An octomino in the magnetic field B = 2

· ■ · ·
· ■ ■ ·
■ ■ ■ ■
· ■ · ·

These unit squares have the origin at the picture's lower left corner. Bound the lowest eigenvalue λ₁ of the continuum (−i∇ − A)², with curl A = B and hard walls.

Bounds, including that on |A|, are rounded outwards (lower ones down, upper ones up). Percentages come from the printed bounds.

The flux is 2×8/2π = 2.55 quanta. Take A = B(−0.5y + 1, 0.5x − 1).

hull corner | A/B | squared
(0, 1) | (0.5, −1) | 1.25
(1, 0) | (1, −0.5) | 1.25
(2, 0) | (1, 0) | 1
(4, 1) | (0.5, 1) | 1.25
(4, 2) | (0, 1) | 1
(2, 4) | (−1, 0) | 1
(1, 4) | (−1, −0.5) | 1.25
(0, 2) | (0, −1) | 1

So |A| ≤ 1.12B, and by the triangle inequality no √λₙ moves faster than 1.12 per unit of B. If the bound so carried for level n exceeds Ritz value n − 1, Lehmann–Goerisch restores tight lower bounds below n. Each step thus spends at least one level. At B = 0, where Lehmann–Goerisch starts the chain from Liu's bound on a higher level, 4.0298 ≤ λ₁ ≤ 4.0305. Each row carries one bound to the next field, checks it against the Ritz value below it, and encloses λ₁ there.

at the old B | new B | carried bound | Ritz | λ₁
λ₁₈ ≥ 40.74 | 0.04 | (√40.74 − 0.0448)² ≥ 40.17 | λ₁₇ ≤ 39.06 | 4.029 to 4.031
λ₁₇ ≥ 38.70 | 0.06 | (√38.70 − 0.0224)² ≥ 38.42 | λ₁₆ ≤ 37.98 | 4.029 to 4.031
λ₁₆ ≥ 37.65 | 0.14 | (√37.65 − 0.0896)² ≥ 36.55 | λ₁₅ ≤ 35.83 | 4.031 to 4.033
λ₁₅ ≥ 35.54 | 0.42 | (√35.54 − 0.3136)² ≥ 31.89 | λ₁₄ ≤ 31.53 | 4.043 to 4.045
λ₁₄ ≥ 31.27 | 0.52 | (√31.27 − 0.112)² ≥ 30.02 | λ₁₃ ≤ 29.64 | 4.050 to 4.052
λ₁₃ ≥ 29.43 | 0.62 | (√29.43 − 0.112)² ≥ 28.22 | λ₁₂ ≤ 27.89 | 4.059 to 4.061
λ₁₂ ≥ 27.75 | 0.68 | (√27.75 − 0.0672)² ≥ 27.04 | λ₁₁ ≤ 26.88 | 4.065 to 4.067
λ₁₁ ≥ 26.62 | 1 | (√26.62 − 0.3584)² ≥ 23.05 | λ₁₀ ≤ 22.74 | 4.107 to 4.109
λ₉ ≥ 22.09 | 1.26 | (√22.09 − 0.2912)² ≥ 19.43 | λ₈ ≤ 19.32 | 4.152 to 4.154
λ₈ ≥ 19.26 | 1.54 | (√19.26 − 0.3136)² ≥ 16.60 | λ₇ ≤ 16.42 | 4.212 to 4.214
λ₇ ≥ 16.38 | 1.66 | (√16.38 − 0.1344)² ≥ 15.31 | λ₆ ≤ 15.20 | 4.242 to 4.244
λ₆ ≥ 15.12 | 1.78 | (√15.12 − 0.1344)² ≥ 14.09 | λ₅ ≤ 13.88 | 4.273 to 4.275
λ₅ ≥ 13.75 | 1.84 | (√13.75 − 0.0672)² ≥ 13.25 | λ₄ ≤ 13.11 | 4.290 to 4.292
λ₄ ≥ 13.02 | 2 | (√13.02 − 0.1792)² ≥ 11.75 | λ₃ ≤ 10.08 | 4.3371 to 4.3384

After 14 steps with 1811 quintic functions (5.9 s), 4.3371 ≤ λ₁ ≤ 4.3384, a width of 0.42% of the magnetic shift, which is about 4.3384 − 4.0298 = 0.3086. Also 7.871 ≤ λ₂ ≤ 7.878 and 10.06 ≤ λ₃ ≤ 10.08. The Landau bound λ₁ ≥ B reaches 46% of λ₁, and the diamagnetic bound, which is the field-free 4.0298, reaches 93%. Uncertified, the field-free state has the position covariance C ≈ [0.187, 0.017; 0.017, 0.187], so its shift B² det C/tr C ≈ 0.371 in the best linear gauge is 1.20 times the true one.